A bound from hypervirial identities for a cubic-plus-quartic potential on the line

(a) A particle on the line has H = −d²/dx² + V with V = x⁴/2 + |x|³/2 (ħ²/2m = 1). E₀ is its lowest energy among odd states. Bound E₀ from below using only the relations between the moments of an eigenstate.
(b) As in (a), with V = 2x⁴ + |x|³/2.
(c) As in (a), with V = 4x⁴ + |x|³/2.

Bounds are rounded outwards (lower ones down, upper ones up). Gaps and percentages come from the rounded numbers as printed.

(a) Writing ψ = xf(|x|) makes f a radial function in 3 dimensions, with ∇²f = f″ + 2f′/x and weight x². Below, x stands for |x|.

In an eigenstate the commutator of H with xⁿ⁺¹ d/dx averages to zero. Eliminating f′² by the equation of motion leaves E⟨xⁿ⟩ = ⟨xⁿV + xⁿ⁺¹V′/(2n + 2)⟩ − (n(n − 1)/4)⟨xⁿ⁻²⟩. A combination of these reads E⟨w⟩ = ⟨wU⟩, and if its weight w(x) is positive then E ≥ inf U.

Here
  n = 1: E⟨x⟩ = ⟨x⁵ + 7x⁴/8⟩
  n = 2: E⟨x²⟩ = ⟨5x⁶/6 + 3x⁵/4 − 1/2⟩
  n = 3: E⟨x³⟩ = ⟨3x⁷/4 + 11x⁶/16 − 3x/2⟩
The weight w = x³ − 11x²/4 + 2x = x(x − 11/8)² + 7x/64 gives wU = 3x⁷/4 − 77x⁶/48 − x⁵/16 + 7x⁴/4 − 3x/2 + 11/8, and
  x(4x² − 11x + 8)(U − 7/5) = 3x⁷ − 77x⁶/12 − x⁵/4 + 7x⁴ − 28x³/5 + 77x²/5 − 86x/5 + 11/2 = (x − 2/3)²[(x − 3/2)²(3x³ + 79x²/12 + 199x/30 + 11/2) + 281x³/180 + 301x²/240] + 1079x³/3240 + 199x²/1080 ≥ 0
so E₀ ≥ 7/5 = 1.4.

Upper bound. The mean energy of any trial state is at least E₀. The state f = e^(−a²x²/2) has ⟨xⁿ⁺²⟩/⟨xⁿ⟩ = (n + 3)/(2a²) and ⟨x⟩ = 2/(√π·a), and kinetic energy 3a²/2. So ⟨H⟩ = 3a²/2 + 15/(8a⁴) + 2/(√π·a³), which has a minimum near a = 1.26, and a = 5/4 gives E₀ ≤ 75/32 + 96/125 + 128/(125√π) < 3.69.

So 1.40 ≤ E₀ ≤ 3.69, a gap of 63% of the height above the bottom of the well. Numerically (uncertified) E₀ ≈ 3.658. On the same scale the lower bound misses it by 62%, and the upper by 0.87%.

(b) Here
  n = 1: E⟨x⟩ = ⟨4x⁵ + 7x⁴/8⟩
  n = 2: E⟨x²⟩ = ⟨10x⁶/3 + 3x⁵/4 − 1/2⟩
  n = 3: E⟨x³⟩ = ⟨3x⁷ + 11x⁶/16 − 3x/2⟩
The weight w = x³ − 9x²/4 + 4x/3 = x(x − 9/8)² + 13x/192 gives wU = 3x⁷ − 109x⁶/16 + 175x⁵/48 + 7x⁴/6 − 3x/2 + 9/8, and
  x(12x² − 27x + 16)(U − 827/504) = 36x⁷ − 327x⁶/4 + 175x⁵/4 + 14x⁴ − 827x³/42 + 2481x²/56 − 2788x/63 + 27/2 = (x − 2/3)²[(x − 1)²(36x³ + 153x²/4 + 93x/4 + 14) + (1/4)(x − 8)² + 17x/56 + 3/8] + 743x³/168 ≥ 0
so E₀ ≥ 827/504 > 1.640.

Upper bound. The state f = e^(−a²x²/2) has ⟨xⁿ⁺²⟩/⟨xⁿ⟩ = (n + 3)/(2a²) and ⟨x⟩ = 2/(√π·a), and kinetic energy 3a²/2. So ⟨H⟩ = 3a²/2 + 15/(2a⁴) + 2/(√π·a³), which has a minimum near a = 1.51, and a = 3/2 gives E₀ ≤ 27/8 + 40/27 + 16/(27√π) < 5.191.

So 1.640 ≤ E₀ ≤ 5.191, a gap of 69% of the height above the bottom of the well. Numerically (uncertified) E₀ ≈ 5.1349. On the same scale the lower bound misses it by 68%, and the upper by 1.1%.

(c) Here
  n = 1: E⟨x⟩ = ⟨8x⁵ + 7x⁴/8⟩
  n = 2: E⟨x²⟩ = ⟨20x⁶/3 + 3x⁵/4 − 1/2⟩
  n = 3: E⟨x³⟩ = ⟨6x⁷ + 11x⁶/16 − 3x/2⟩
The weight w = x³ − 2x² + 17x/16 = x(x − 1)² + x/16 gives wU = 6x⁷ − 607x⁶/48 + 7x⁵ + 119x⁴/128 − 3x/2 + 1, and
  x(16x² − 32x + 17)(U − 9/4) = 96x⁷ − 607x⁶/3 + 112x⁵ + 119x⁴/8 − 36x³ + 72x² − 249x/4 + 16 = (x − 1/2)²[(x − 1)²(96x³ + 257x²/3 + 57x + 1235/24) + 301x/8 + 79/32] + 4(x − 25/32)² + 59/768 ≥ 0
so E₀ ≥ 9/4 = 2.25.

Upper bound. The state f = e^(−a²x²/2) has ⟨xⁿ⁺²⟩/⟨xⁿ⟩ = (n + 3)/(2a²) and ⟨x⟩ = 2/(√π·a), and kinetic energy 3a²/2. So ⟨H⟩ = 3a²/2 + 15/a⁴ + 2/(√π·a³), which has a minimum near a = 1.67, and a = 5/3 gives E₀ ≤ 25/6 + 243/125 + 54/(125√π) < 6.36.

So 2.25 ≤ E₀ ≤ 6.36, a gap of 65% of the height above the bottom of the well. Numerically (uncertified) E₀ ≈ 6.282. On the same scale the lower bound misses it by 64%, and the upper by 1.2%.